Carrying a lower bound's operators from one molecule to another: 6 electrons in 5 orbitals of the molecule C=[SiH]S

The molecule CH₄SSi (SMILES C=[SiH]S). Bond lengths in Å: Si–S 2.15; Si–H6 1.45. We keep 6 electrons in 5 atom-centred combinations of RHF/6-31G* orbitals, and freeze the other 34. They are 1 = sp(Si→S), 2 = sp(S→Si), 3 = sp(Si→H6), 4 = s(H6), 5 = p(S).

Let a_p and b_p remove an up and a down electron from orbital p, and E_pq = a_p†a_q + b_p†b_q. Then H = Σ h_pq E_pq + ½ Σ (pq|rs) (E_pq E_rs − δ_qr E_ps) is defined by these rounded integrals, with h_pq = h_qp and (pq|rs) = (qp|rs) = (rs|pq). Any others are set to zero. That can drop small repulsion integrals, apart from their mean field, which we add to h. With that and the rounding, this H is only a model of the active space. Energies are in millihartree.
h11 = −1907, h22 = −2307, h33 = −1783, h44 = −1779, h55 = −1986, h12 = −378, h13 = −222, h14 = −5, h23 = −12, h24 = 10, h34 = −339
(11|11) = 462, (11|22) = 354, (11|33) = 390, (11|44) = 290, (11|55) = 276, (22|22) = 592, (22|33) = 260, (22|44) = 209, (22|55) = 439, (33|33) = 507, (33|44) = 414, (33|55) = 215, (44|44) = 813, (44|55) = 181, (55|55) = 446
(12|12) = 20, (13|13) = 46, (14|14) = 4, (15|15) = 9, (23|23) = 4, (25|25) = 42, (34|34) = 13
(11|12) = 41, (11|13) = 35, (11|23) = −2, (11|24) = −3, (11|34) = −3, (22|12) = 43, (22|13) = 31, (22|23) = −15, (22|34) = −5, (33|12) = 3, (33|13) = 22, (33|14) = −6, (33|23) = 4, (33|24) = −3, (33|34) = 23, (44|13) = 19, (44|14) = −16, (44|24) = 2, (44|34) = 7, (55|12) = 17, (55|13) = 23, (55|23) = −13, (55|34) = −4
(12|13) = 9, (12|23) = −2, (12|34) = −3, (13|14) = −3, (13|23) = −8, (13|24) = −2, (13|34) = 2, (15|25) = 7, (15|35) = 2

E₀ is the lowest energy of this finite-basis H for 6 electrons with total spin 0. ⟨H⟩ is linear in the moments γ_pq = ⟨E_pq⟩ and Γ(pq|rs) = ⟨E_pq E_rs⟩ − δ_qr γ_ps, the spin-free one- and two-electron reduced density matrices (RDMs). As H is real, we can take the state to be real, with γ_pq = γ_qp and Γ(pq|rs) = Γ(rs|pq) = Γ(qp|sr). Minimizing ⟨H⟩ over all values of the moments that meet a chosen set of necessary conditions is a semidefinite program, and gives a lower bound (the variational 2-RDM method, or bootstrap).

Our operators are the excitations E_pq, the triplet excitations M_pq = √6 b_p†a_q, the singlet pairs S_pq = b_q a_p + b_p a_q, the triplet pairs T_pq = √6 a_q a_p, the hole pairs S† and T†, and c_p = √2 a_p and c†. The square roots only clear fractions. Averaging a state over all directions of its spin leaves γ and Γ unchanged, so we always do so, for trial states too. Then γ and Γ determine the averages of our operators' products. Normal ordering gives
⟨E_pq†E_rs⟩ = δ_pr γ_qs + Γ(qp|rs)
⟨M_pq†M_rs⟩ = 3δ_pr γ_qs − Γ(qp|rs) − 2Γ(qs|rp)
⟨T_pq†T_rs⟩ = Γ(pr|qs) − Γ(ps|qr)

The N-representability conditions that we impose are:
- Sum rules, two for the number of electrons and one for the total spin: Σ γ_pp = 6, Σ_r Γ(pq|rr) = 5γ_pq and Σ_r Γ(pr|rq) = −γ_pq.
- Box bounds: 0 ≤ γ_pp ≤ 2, 0 ≤ Γ(pp|qq) ≤ 4, and any other γ is within ±1 and Γ within ±2.
- ⟨A†A⟩ ≥ 0 for each single operator A above.
- The square O†O has ⟨O†O⟩ ≥ 0 for every real combination O of the operators in a chosen basis, so that their moment matrix ⟨A†B⟩ is positive semidefinite. It has a block for each type of operator, and the constant 1 counts as type E. Complete blocks give the P (S, T), Q (S†, T†) and G (E, M) conditions.

This H is small enough to diagonalize, so we do that first. To make a trial state, we take the main kets of the exact lowest state, and optimize and round their amplitudes. This trial state, which we don't normalize, gives an upper bound. In its kets, pq creates the singlet pair a_p†b_q† + a_q†b_p†, and pp creates a_p†b_p†.
ψ = 200|22 34 55⟩ + 180|22 44 55⟩ + 160|12 34 55⟩ + 156|22 33 55⟩ + 148|12 44 55⟩ + 121|12 33 55⟩ + 98|11 34 55⟩ + 94|11 44 55⟩ + 72|11 33 55⟩ − 29|24 33 55⟩ + 24|23 44 55⟩ + 19|14 22 55⟩ − 16|11 24 55⟩ − 16|14 33 55⟩ + 14|13 44 55⟩ − 12|11 23 55⟩ + 12|13 22 55⟩ − 6|11 22 55⟩ − 4|11 22 34⟩ − 4|11 22 44⟩ − 3|11 22 33⟩
Its energy is U ≈ −8356.619, and its correlation energy, counted from the determinant of its most occupied natural orbitals, is 16.5. The orbitals hold 0.70, 1.30, 0.93, 1.08 and 2.00 electrons, each rounded separately. By the gap we mean U minus the lower bound, and by a gain or loss a rise or fall of the lower bound. We also solve with complete blocks beforehand, and use that bound and E₀ to judge our progress and decide when to stop.

We start from 25 operators, and add 17 by a quick search that, after each solve, takes the candidate with the highest estimated gain per operator. That gives this basis:
Complete blocks: S, T
Block M: M11, M21, M55
Block S†: S11†, S12†, S13†, S22†, S33†, S34†, S44†, S55†
Block T†: all but T15†, T25†, T35† and T45†
The bound is then −8364.27.

At each step we look for single operators or small groups that would rule out the current minimizer, and shortlist them, mainly by cheap estimates that use ψ. We try each candidate by solving again, and keep the one that raises the bound most per operator. Those that we show or work through are picked afterwards: the winner, and a sample that favours large gains and violations. Choices are made before rounding, and ties or very near ties are broken arbitrarily. Gains, losses and computed bounds follow from the rounded gaps, so a very small gain or loss shows as zero. Moments, matrix entries, weights and other diagnostics are each rounded from unrounded values, so they can disagree in the last digits, or show as zero when small. Numbers are computed in floating point unless they are called proved. Proved bounds are rounded outwards, and the windows between them come from the printed numbers, as do percentages. By the minimizer we mean the optimal moments, taken near their analytic centre if they aren't unique.

In tables, O combines the new operators, and perhaps some already in the basis, so that its square has a negative average at the minimizer.

Steps 1 to 8, showing only what we keep:
step | gap | add | O | ⟨O†O⟩ | in ψ | gain
1 | 7.65 | M31 | M21 + 0.6 M11 + 0.1 M31 | −0.016 | 0.0016 | 0.95
2 | 6.70 | S14† | S44† − 0.9 S14† − 0.8 S13† + 0.8 S34† | −0.39 | 0.029 | 0.66
3 | 6.04 | M22 | M55 + 0.4 M11 + 0.4 M22 + 0.1 M31 | −0.0036 | 0.0040 | 0.42
4 | 5.62 | M23 | M55 + 0.2 M23 | −0.044 | 0.039 | 0.43
5 | 5.19 | E21, E22, E33 | E21 − E22 + 0.4 E33 | −0.076 | 0.075 | 1.22
6 | 3.97 | S23† | S22† + 0.8 S23† + 0.7 S12† − 0.6 S14† | −0.046 | 0.020 | 0.48
7 | 3.49 | E34 | E21 − E22 + 0.8 E33 − 0.4 E34 | −0.015 | 0.058 | 0.27
8 | 3.22 | M42 | M55 − 0.6 M31 − 0.5 M42 | −0.12 | 0.028 | 0.16

The dual solution is a certificate: it writes ⟨H⟩ as the bound plus nonnegative terms, such as weighted squares. A term's slack is its value in ψ, so the slacks add up to the gap and show where the bound, or ψ, falls short. In a tight certificate, an operator's square can therefore have a large weight only if the operator nearly annihilates ψ. A certificate's split into squares isn't unique, so squares that we quote in different places can come from different splits. If a square averages to −v at the minimizer, forcing it up to zero should raise the bound by about kv²/2, where k is its stiffness. A new operator often gains more than that, since it allows other squares too. One extra solve gives the stiffness of every square: 1/k = gᵀ(∇²Φ)⁻¹g, where g is the gradient of that average with respect to the independent moments, and Φ = −μ Σ log det is the interior-point solver's barrier, summed over the blocks and scalar inequalities, at the central path's point with μ = gap/200. These estimates can be a poor guide, so we leave them out at steps where box bounds account for much of the gap.

Step 9. The gap is 3.06. We try 31 candidates, and show 7.
add | lowest eigenvector of the enlarged matrix | eigenvalue −v | eigenvector's square in ψ | k | kv²/2 | gain
E11, E12 | 0.6 E21 − 0.6 E22 + 0.4 E11 − 0.3 E12 + … | −0.0092 | 0.0071 | 25000 | 1.1 | 0.78
E13 | 0.7 E21 − 0.6 E22 + 0.4 E33 + 0.06 E13 + … | −0.0020 | 0.011 | 98000 | 0.20 | 0.12
E24 | 0.7 E21 − 0.6 E22 + 0.4 E33 − 0.08 E24 + … | −0.0022 | 0.012 | 74000 | 0.18 | 0.13
M13 | 0.9 M21 − 0.3 M22 + 0.2 M11 + 0.2 M13 + … | −0.0028 | 0.0031 | 10000 | 0.04 | 0.11
M33 | 0.9 M21 + 0.3 M11 − 0.2 M55 − 0.03 M33 + … | −0.0014 | 0.0015 | 59000 | 0.06 | 0.07
M34, M43 | 0.6 M43 + 0.5 M55 + 0.5 M34 − 0.3 M22 + … | −0.023 | 0.0013 | 220 | 0.06 | 0.30
S24† | 0.6 S24† − 0.6 S55† + 0.3 S23† + 0.2 S34† + … | −0.024 | 0.0036 | 17 | <0.01 | 0.10
We keep E11 and E12. The operator E12 − 1.4 E11 takes an electron from the antibonding combination of sp(S→Si) and sp(Si→S), φ2 − 1.4φ1 (where φ_p is orbital p), which holds only 0.013 electrons. So its square averages to only 0.046 in ψ, against 1.8 for E12 alone. The new certificate has E12 in the square of E21 − 0.87 E22 + 0.74 E11 − 0.47 E12 + …, with weight 64, and its cross terms with E12 supply 53 of the coefficient 86 of Γ(12|22) in ⟨H⟩.

Steps 10 to 17, showing only what we keep:
step | gap | add | O | ⟨O†O⟩ | in ψ | gain
10 | 2.278 | M33, M43 | M21 + M43 + 0.7 M33 − 0.5 M22 | −0.040 | 0.063 | 0.581
11 | 1.697 | S24† | S55† − 0.7 S24† − 0.6 S23† − 0.1 S12† | −0.022 | 0.0056 | 0.102
12 | 1.595 | M32 | M55 − 0.3 M31 + 0.24 M32 − 0.04 M43 | −0.0019 | 0.0027 | 0.153
13 | 1.442 | E55 | E22 − 0.83 E21 + 0.38 E12 − 0.3 E11 − 0.3 E55 − 0.08 E33 | −0.0023 | 0.0025 | 0.132
14 | 1.310 | M24 | M55 + 0.8 M21 − 0.5 M22 − 0.4 M24 + 0.35 M23 | −0.0064 | 0.0070 | 0.083
15 | 1.227 | M12, M34 | M34 − 0.9 M22 − 0.9 M33 − 0.7 M12 | −0.017 | 0.0058 | 0.109
16 | 1.118 | M14 | (no short one found with round coefficients and a sizeable violation) | – | – | 0.053
17 | 1.065 | E43 | E33 + 0.94 E11 − 0.94 E55 + 0.84 E43 − 0.6 E12 | −0.0079 | 0.033 | 0.051

With 22 operators added, the gap is 1.014. We stop here, and accept this gap against the 0.338 that complete blocks would leave. We try removing each operator in turn, and drop 12 that add little. We keep these, with a gap of 1.055:
Block E: E11, E12, E21, E22, E33, E34, E43, E55
Block M: all but M13, M15, M25, M35, M41, M44, M45, M51, M52, M53 and M54
Block S: all but S15, S25, S35 and S45
Block S†: all but S14†, S15†, S25†, S35† and S45†
Block T: T14, T23, T34
Block T†: all but T15†, T25†, T35† and T45†

The sum-of-squares certificate for the conditions that we chose, rounded to rational numbers and verified in exact arithmetic, proves E₀ ≥ −8357.675. These are some of its main squares:
weight | operator | slack
149 | S34† + 0.79 S44† + 0.43 S33† − 0.16 S23† + … | 0.05
59 | S44 − 0.88 S34 + 0.14 S24 − 0.13 S14 + … | 0.06
53 | M43 + 0.5 M33 + 0.26 M34 − 0.23 M42 + … | 0.12
29 | M34 − 0.88 M33 − 0.87 M11 − 0.53 M22 + … | 0.06
The operator S34† + 1.1 S44† puts an electron into the bonding combination of sp(Si→H6) and s(H6), φ3 + 1.1φ4, which already holds 1.98 electrons. So its square averages to only 0.033 in ψ, against 1.2 for S34† alone.
The operator S44 − 1.1 S34 takes an electron from the antibonding combination of s(H6) and sp(Si→H6), φ4 − 1.1φ3, which holds only 0.03 electrons. So its square averages to only 0.046 in ψ, against 1.0 for S44 alone.
The operator M43 + 0.9 M33 puts an electron into the bonding combination of s(H6) and sp(Si→H6), φ4 + 0.9φ3, which already holds 1.98 electrons. So its square averages to only 0.042 in ψ, against 1.0 for M43 alone.

With the trial state, we have proved −8357.675 ≤ E₀ ≤ −8356.619, a window of 1.056, or 6.4% of ψ's correlation energy. Our earlier diagonalization gave E₀ ≈ −8356.642, so the lower bound is off by 1.033 and the upper by 0.023.

The next molecule: Formic anhydride (C₂H₂O₃, SMILES O=COC=O, with its heavy atoms numbered from the left). Bond lengths in Å: C2–O3, O3–C4 1.36. We keep 6 electrons in 5 atom-centred combinations of RHF/6-31G orbitals, and freeze the other 32. They are 1 = sp(O3→C4), 2 = sp(C4→O3), 3 = sp(O3→C2), 4 = sp(C2→O3), 5 = p(O5). We choose molecules whose active orbitals, when localized, have the same pattern of σ and π bonds, if any. We number each one's orbitals to match the last as well as we can, by their integrals and mean-field density, and carry each operator over by those numbers. H now has these integrals:
h11 = −3446, h22 = −2560, h33 = −3376, h44 = −2179, h55 = −2298, h12 = −539, h13 = −284, h14 = −118, h15 = −6, h23 = −97, h24 = −63, h25 = 116, h34 = −579, h35 = 1, h45 = 6
(11|11) = 1073, (11|22) = 550, (11|33) = 826, (11|44) = 412, (11|55) = 255, (22|22) = 784, (22|33) = 414, (22|44) = 284, (22|55) = 365, (33|33) = 1060, (33|44) = 544, (33|55) = 226, (44|44) = 769, (44|55) = 203, (55|55) = 790
(12|12) = 16, (13|13) = 74, (14|14) = 6, (23|23) = 6, (24|24) = 2, (25|25) = 5, (34|34) = 16
(11|12) = 5, (11|13) = 20, (11|14) = 40, (11|15) = −12, (11|23) = 16, (11|24) = −7, (11|25) = 16, (11|34) = −12, (11|45) = −2, (22|12) = 28, (22|13) = 15, (22|14) = 20, (22|23) = −17, (22|24) = −14, (22|25) = 17, (22|34) = 3, (22|45) = −3, (33|12) = −18, (33|13) = 20, (33|14) = 16, (33|15) = −9, (33|23) = 40, (33|24) = −7, (33|25) = 8, (33|34) = 12, (33|35) = 3, (44|13) = 14, (44|14) = −17, (44|15) = −3, (44|23) = 19, (44|24) = −13, (44|25) = 2, (44|34) = 31, (55|12) = −4, (55|13) = 12, (55|14) = 6, (55|15) = −14, (55|23) = −4, (55|25) = 5, (55|34) = 3, (55|35) = 2, (55|45) = 2
(12|13) = 7, (12|23) = −3, (12|25) = 3, (12|34) = 3, (13|14) = −3, (13|23) = −4, (13|24) = 2, (13|34) = 7, (14|34) = −3

As before, we first diagonalize H, solve with complete blocks, and make a trial state:
ψ = 100|11 33 55⟩ + 89|12 33 55⟩ + 88|11 34 55⟩ + 72|12 34 55⟩ + 57|22 33 55⟩ + 56|11 44 55⟩ + 41|12 44 55⟩ + 41|22 34 55⟩ − 28|11 25 33⟩ − 26|11 25 34⟩ + 24|15 22 33⟩ + 21|22 44 55⟩ + 20|15 22 34⟩ − 17|11 25 44⟩ + 12|15 22 44⟩ + 5|11 22 33⟩ + 5|11 22 34⟩ − 5|11 23 55⟩ − 5|14 33 55⟩ − 4|11 24 55⟩ − 4|24 33 55⟩ + 3|11 22 44⟩ − 2|11 22 55⟩ − 2|11 33 45⟩ + 2|11 35 44⟩ − 2|12 33 45⟩ + 2|12 35 44⟩ + 2|13 24 55⟩ + 2|14 25 33⟩ − 2|22 33 45⟩
Its energy is U ≈ −12349.900, and its correlation energy, counted from the determinant of its most occupied natural orbitals, is 32. The orbitals hold 1.32, 0.78, 1.29, 0.71 and 1.90 electrons.

With the same 52 operators, the bound is −12917 and the gap is 567. This is what removing some of them would lose, for the last H and for this one:
operator | loss before | loss now
E33 | 0.429 | 10
E34 | 0.039 | 1
E55 | 0.211 | 1
M31 | 0.104 | 0
S12 | 0.217 | 0
S34 | 1.228 | 0
S23† | 0.111 | 0
T23 | 0.052 | 0
T23† | 0.130 | 0

Steps 1 and 2, showing only what we keep:
step | gap | add | O | ⟨O†O⟩ | in ψ | gain
1 | 567 | E52 | E52 + 0.8 E22 | −2.6 | 0.58 | 271
2 | 295.7 | E51 | E51 + 0.7 E22 − 0.6 E55 | −5.7 | 0.66 | 123.9

Step 3. The gap is 171.8. We try 50 candidates, and show 12.
Slack in each block or other part of the certificate, leaving out any that rounds to zero: box bounds 132, E 26, M 4, S 4, S† 4, T† 2.
Terms with most slack, taking at most one from each block: 41(2 + Γ(25|44)) has 71; the square of E52 + 0.23 E22 + 0.09 E11 − 0.08 E51 + … with weight 200 has 19.
(a) The minimizer has Γ(22|45) = 2 (−0.03 in ψ; coefficient −6 in ⟨H⟩, counting every term with this moment), Γ(24|52) = 1.47 (0.03 in ψ; coefficient 0 in ⟨H⟩), γ22 = 0.82, Γ(22|44) = 0.58, Γ(22|55) = 1.45, Γ(24|42) = −0.32 and Γ(25|52) = −0.56. For O = M52 + 0.9 M42,
⟨O†O⟩ = [3γ22 − 2Γ(22|55) − Γ(25|52)] + 0.81[3γ22 − 2Γ(22|44) − Γ(24|42)] − 1.8[2Γ(22|45) + Γ(24|52)] = 0.12 + 1.31 − 9.85 = −8.42, against 1.4 in ψ.
Adding M52 would constrain Γ(22|45), whose box-bound term has slack 7. It gains 100.7.
(b) The minimizer has Γ(33|45) = −2 (−0.05 in ψ; coefficient 0 in ⟨H⟩) and Γ(34|45) = 1.67 (−0.04 in ψ; coefficient 0 in ⟨H⟩). For A = T34, B = T35 and C = T45,
⟨A†A⟩ = Γ(33|44) − Γ(34|43) = 0.05
⟨A†B⟩ = Γ(33|45) − Γ(34|53) = −3.47, ⟨B†B⟩ = Γ(33|55) − Γ(35|53) = 3.65
⟨A†C⟩ = Γ(34|45) − Γ(35|44) = 2, ⟨B†C⟩ = Γ(34|55) − Γ(35|54) = 2.56, ⟨C†C⟩ = Γ(44|55) − Γ(45|54) = 1.89
So O = A + 0.7B − 0.7C has ⟨O†O⟩ = −7.4, against 0.13 in ψ.
Adding T35 and T45 would constrain Γ(15|44) and Γ(33|45), whose box-bound terms have slack 6 + 5 = 11. They gain 3.9, and separately they gain 3.9 and 0.0.
(c) The minimizer has Γ(45|55) = −2 (−0.04 in ψ; coefficient 4 in ⟨H⟩), γ55 = 1.85, Γ(44|55) = 1.27, Γ(45|54) = −0.62 and Γ(55|55) = 1.70. For O = M55 − 0.8 M45,
⟨O†O⟩ = [3γ55 − 3Γ(55|55)] + 0.64[3γ55 − 2Γ(44|55) − Γ(45|54)] + 4.8Γ(45|55) = 0.45 + 2.32 − 9.60 = −6.83, against 2.5 in ψ.
Adding M45 would constrain Γ(25|44), Γ(45|55), Γ(22|45), Γ(33|45) and 2 more, whose box-bound terms have slack 71 + 13 + 7 + 5 + 5 = 101. It gains 15.7.
Gains from other candidates: E25 → 99.0; E44 → 81.7; M35 → 10.5; M54 → 52.5; S15 → 18.3; S35 → 14.2; S25† → 94.2; S45† → 17.2; T15† → 94.2.
We keep M52, which moves an electron from sp(C4→O3) to p(O5) and flips its spin. To see why M52 and M21 go together, note that M52|15 22 34⟩ = M21|11 34 55⟩. These kets have amplitudes 20 and 88 in ψ, so they cancel in M52 − 0.23 M21. Its square averages to 0.016 in ψ, against 0.12 for M52 alone. The new certificate has M52 in the square of M52 + 0.32 M55 − 0.16 M21 − 0.09 M22 + …, with weight 64, and its cross terms with M52 supply 123 of the coefficient 232 of γ25 in ⟨H⟩.

Step 4. The gap is 71.1. We try 49 candidates, and show 13.
Slack by part: box bounds 52, E 7, M 4, S 2, S† 3, T 1, T† 2.
(a) The minimizer has γ15 = 0.60 (0.25 in ψ; coefficient −12 in ⟨H⟩), Γ(15|55) = −0.04 (0.24 in ψ; coefficient −28 in ⟨H⟩), γ11 = 1.32, γ55 = 1.87, Γ(11|11) = 0.79, Γ(11|15) = 0.25, Γ(11|55) = 2.45, Γ(15|51) = −1.16 and Γ(55|55) = 1.75. For O = E11 − 0.9 E15 − 0.6 E55,
⟨O†O⟩ = [γ11 + Γ(11|11)] + 0.81[γ55 + Γ(15|51)] + 0.36[γ55 + Γ(55|55)] − 1.8[γ15 + Γ(11|15)] − 1.2Γ(11|55) + 1.08Γ(15|55) = 2.11 + 0.58 + 1.30 − 1.53 − 2.94 − 0.04 = −0.52, against 0.56 in ψ.
Adding E15 gains 11.2.
(b) The minimizer has Γ(14|51) = 2 (0.02 in ψ; coefficient 0 in ⟨H⟩), Γ(11|45) = 2 (−0.05 in ψ; coefficient −4 in ⟨H⟩), γ44 = 0.73, Γ(44|55) = 1.31 and Γ(45|54) = −0.66. For O = M54 + 0.9 M11,
⟨O†O⟩ = [3γ44 − 2Γ(44|55) − Γ(45|54)] + 0.81[3γ11 − 3Γ(11|11)] − 1.8[Γ(11|45) + 2Γ(14|51)] = 0.23 + 1.29 − 10.80 = −9.28, against 1.4 in ψ.
Adding M54 would constrain Γ(45|55), Γ(15|44), Γ(11|45), Γ(14|51) and 2 more, whose box-bound terms have slack 8 + 6 + 4 + 4 + 8 = 30. It gains 19.0.
(c) The minimizer has Γ(34|53) = 2 (0.04 in ψ; coefficient 0 in ⟨H⟩), Γ(33|45) = −2 (−0.05 in ψ; coefficient 0 in ⟨H⟩), Γ(33|44) = 0.55, Γ(33|55) = 2.44, Γ(34|43) = 0.52 and Γ(35|53) = −1.21. For O = T34 + 0.6 T35,
⟨O†O⟩ = [Γ(33|44) − Γ(34|43)] + 0.36[Γ(33|55) − Γ(35|53)] + 1.2[Γ(33|45) − Γ(34|53)] = 0.03 + 1.31 − 4.80 = −3.46, against 1.2 in ψ.
Adding T35 would constrain Γ(34|53) and Γ(33|45), whose box-bound terms have slack 4 + 4 = 8. It gains 7.4.
Gains from other candidates: E35 → 20.9; E45 → 15.1; E53 → 25.5; E54 → 22.9; M15 → 18.8; M25 → 15.4; M35, M45 and M53 → 45.5; M45 → 13.0; M53 → 18.5; S35 → 15.7.
We keep E53, which moves an electron from sp(O3→C2) to p(O5). Since E53 puts an electron into the nearly full p(O5), it nearly annihilates ψ, and its square averages to only 0.061 there. The new certificate has E53 in the square of E51 − 0.9 E53 − 0.81 E52 − 0.26 E33 + …, with weight 12, and its cross terms with E53 supply 5.7 of the coefficient 6 of Γ(33|35) in ⟨H⟩.

Step 5. The gap is 45.6. We try 49 candidates.
The off-diagonal moments that lower the minimizer's energy most, relative to ψ, are γ13 = 0.065 (0.040 in ψ; coefficient −568 in ⟨H⟩), γ25 = −0.39 (−0.34 in ψ; coefficient 232 in ⟨H⟩) and Γ(15|44) = 2 (0.18 in ψ; coefficient −6 in ⟨H⟩).
As a check, we then solve for each operator not yet in block E, with these gains: the constant → 12.3; E13 → 0.1; E14 → 0.1; E15 → 10.6; E23 → 0.9; E24 → 1.0; E25 → 10.5; E31 → 1.7; E32 → 0.6; E35 → 0.7; E41 → 4.5; E42 → 0.2; E44 → 12.3; E45 → 12.2; E54 → 17.7.
And for each not yet in block M: M13 → 1.3; M15 → 17.5; M25 → 11.7; M35 → 2.8; M41 → 0.5; M44 → 0.0; M45 → 11.7; M51 → 9.2; M53 → 5.5; M54 → 20.9.
And for each not yet in block S: S15 → 11.7; S25 → 1.1; S35 → 2.9; S45 → 5.5.
And for each not yet in block S†: S14† → 1.1; S15† → 7.8; S25† → 11.4; S35† → 3.3; S45† → 10.0.
And for each not yet in block T: T12 → 0.0; T13 → 0.4; T15 → 0.0; T24 → 0.0; T25 → 0.0; T35 → 4.0; T45 → 0.1.
And for each not yet in block T†: T15† → 1.4; T25† → 6.9; T35† → 0.0; T45† → 0.3.
The best of these is also the best of our candidates. We keep M54, which moves an electron from sp(C2→O3) to p(O5) and flips its spin. Since M54 puts an electron into the nearly full p(O5), it nearly annihilates ψ, and its square averages to only 0.11 there. The new certificate has M54 in the square of M54 − 0.97 M24 + 0.55 M23 − 0.08 M55 + …, with weight 8.8, and its cross terms with M54 supply all of the coefficient 4 of Γ(45|55) in ⟨H⟩.

Steps 6 to 10, showing only what we keep:
step | gap | add | O | ⟨O†O⟩ | in ψ | gain
6 | 24.71 | 1 | E51 + 0.4 E11 − 0.9 | −0.28 | 0.020 | 8.57
7 | 16.14 | M51 | M51 + 0.8 M31 + 0.5 M42 | −0.94 | 0.43 | 5.35
8 | 10.79 | M53 | M53 − 0.8 M43 − 0.7 M33 | −1.4 | 0.25 | 2.92
9 | 7.87 | M25 | M55 + 0.8 M52 − 0.7 M51 − 0.3 M25 | −0.10 | 0.016 | 1.44
10 | 6.43 | M15 | M54 − 0.7 M15 − 0.5 M25 − 0.3 M24 | −0.12 | 0.031 | 0.67

With 10 operators added, the gap is 5.76. We stop here to keep the program small. We try removing each operator in turn, and drop S13† and T13†, which add little. The gap is then 5.90.

The sum-of-squares certificate for the conditions that we chose, rounded to rational numbers and verified in exact arithmetic, proves E₀ ≥ −12355.80. These are some of its main squares:
weight | operator | slack
599 | E33 + 0.79 E11 − 0.56 E34 − 3.51 + … | 0.5
228 | E22 + 0.8 E12 + 0.49 E55 − 1.43 + … | 0.5
98 | M12 + 0.62 M22 + 0.25 M32 − 0.24 M55 + … | 0.4
47 | M33 − 0.67 M34 + 0.64 M22 + 0.63 M11 + … | 0.2

With the trial state, we have proved −12355.80 ≤ E₀ ≤ −12349.90, a window of 5.90, or 18% of ψ's correlation energy. Our earlier diagonalization gave E₀ ≈ −12350.66, so the lower bound is off by 5.14 and the upper by 0.76.

Here is a summary, with the gap that each H has if we give it the final basis, or complete blocks:
molecule | gap at first | added | dropped | kept | gap then | with the final basis | with complete blocks
1 | 7.65 | 22 | 12 | 52 | 1.055 | 1.068 | 0.338
2 | 567 | 10 | 2 | 60 | 5.90 | 5.90 | 1.457